Hydrogen in a hard sphere with an electric field and a magnetic field

In atomic units and without spin, H = ½(p + A)² − 1/r + 0.2z, with A = 0.45(−y, x, 0), in the continuum ball r < 4, with ψ = 0 at its wall. Enclose E, the lowest level with L_z = 0. Levels are counted within that sector.

Bounds are rounded outwards (lower ones and floors down, upper ones up). Gaps come from the printed numbers.

Split off U = 0.2z + 0.10125(x² + y²), which is at least −0.8 in the ball. The rest, including 0.45L_z, separates, and local energies bound its first levels:
level | orbital | at least | with U = −0.8
1 | 1s | −0.4833 | −1.2833
2 | 2p | 0.1435 | −0.6565
3 | 2s | 0.4202 | −0.3798
4 | 3d | 0.6213 | −0.1787
5 | 4f | 1.1430 | 0.3430

Try f = (4 − r)Y(0, 0), where Y(ℓ, m) are normalized spherical harmonics with Condon–Shortley signs.
  zY(0, 0) = r[(√3/3)Y(1, 0)], and ⟨r⟩ = 2.
  (x² + y²)Y(0, 0) = r²[(2/3)Y(0, 0) − (2√5/15)Y(2, 0)], and ⟨r²⟩ = 32/7.
With ⟨½p²⟩ = 5/16 and ⟨1/r⟩ = 5/8, E ≤ 0.3125 − 0.625 + 54/175 ≤ −0.0039, and the variance is 0.4335. Temple's bound E ≥ ⟨H⟩ − variance/(ρ − ⟨H⟩) needs a floor ρ under level 2 but above ⟨H⟩, and −0.6565 is too low.

To raise it, replace U by sU − 0.8(1 − s), so that every level rises with s. A floor ρ for one level then stays valid at larger s. There, each negative root of (H − ρ)v = μ(H − ρ)²v in a basis gives a floor ρ + 1/μ for one of the levels below (Lehmann). With 105 polynomials, and each s chosen beforehand from their Ritz values:
s | floor used | new floors, from level 1 | seconds, given the matrices
0.4 | 0.3430 for level 5 | −0.9137, −0.2910, 0.0864, 0.2736 | 0.007
0.5 | 0.2736 for level 4 | −0.8246, −0.2103, 0.2019 | 0.004
1 | 0.2019 for level 3 | −0.3968, 0.1536 | 0.004
With ρ = 0.1536 as the floor for level 2, the single function f gives E ≥ −0.00393 − 0.4335/0.1575 ≥ −2.8. Four orthogonal functions, each normalized, do better:
function | row of H | row of H² | coefficient
(4 − r)Y(0, 0) | −0.004, 0.535, 0.247, −0.167 | 0.4335, 0.4718, 0.1603, −0.2162 | 10
(4 − r)(r − 2)Y(0, 0) | 0.535, 0.798, 0.163, −0.176 | 0.4718, 2.0190, 0.4167, −0.5239 | −2
r(4 − r)Y(1, 0) | 0.247, 0.163, 0.489, 0.267 | 0.1603, 0.4167, 0.7085, 0.3628 | −3
r²(4 − r)Y(2, 0) | −0.167, −0.176, 0.267, 1.143 | −0.2162, −0.5239, 0.3628, 2.3412 | 1
That mixture has ⟨H⟩ ≈ −30.166/114 ≈ −0.265, ⟨H²⟩ ≈ 32.2489/114 ≈ 0.2829 and variance 0.213, so −0.78 ≤ E ≤ −0.26.

Lehmann's lower bound is Temple's for the best mixture. Here it and Ritz's upper bound use polynomials in r, x, y and z that vanish at the wall, and Δ ≈ 0.550 is the distance to level 2.
degree | functions | Lehmann from 0.1536 | Ritz | gap/Δ | seconds, given the matrices
1 | 1 | −2.8 | 0.0 | 5.1 | 0.004
2 | 3 | −0.82 | −0.30 | 0.95 | 0.005
3 | 6 | −0.50 | −0.38 | 0.22 | 0.005
4 | 10 | −0.4027 | −0.3955 | 0.013 | 0.005
5 | 15 | −0.39710 | −0.39659 | 9.3e-4 | 0.004
7 | 28 | −0.3967344 | −0.3967256 | 1.6e-5 | 0.007
9 | 45 | −0.39672727 | −0.39672715 | 2.2e-7 | 0.006
The first floor, −0.6565, is below E itself.

The best function has ⟨z⟩ ≈ −0.457 (f has 0) and ⟨x² + y²⟩ ≈ 1.17 (f has 3.05), and its largest weights are 0.9242 on Y(0, 0), 0.0620 on Y(1, 0), 0.0123 on Y(2, 0), 0.0013 on Y(3, 0) and 1.4e-4 on Y(4, 0) (uncertified).

Scaling the applied fields:
factor | steps in s | level 2's floor before | after | lower | upper
0.1 | 1 | 0.0635 | 0.1435 | −0.482212 | −0.482211
0.3 | 1 | −0.0965 | 0.1438 | −0.473960 | −0.473958
0.7 | 3 | −0.4165 | 0.1477 | −0.436785 | −0.436784
1 | 3 | −0.6565 | 0.1536 | −0.396728 | −0.396727
1.3 | 5 | −0.8965 | 0.1611 | −0.351436 | −0.351435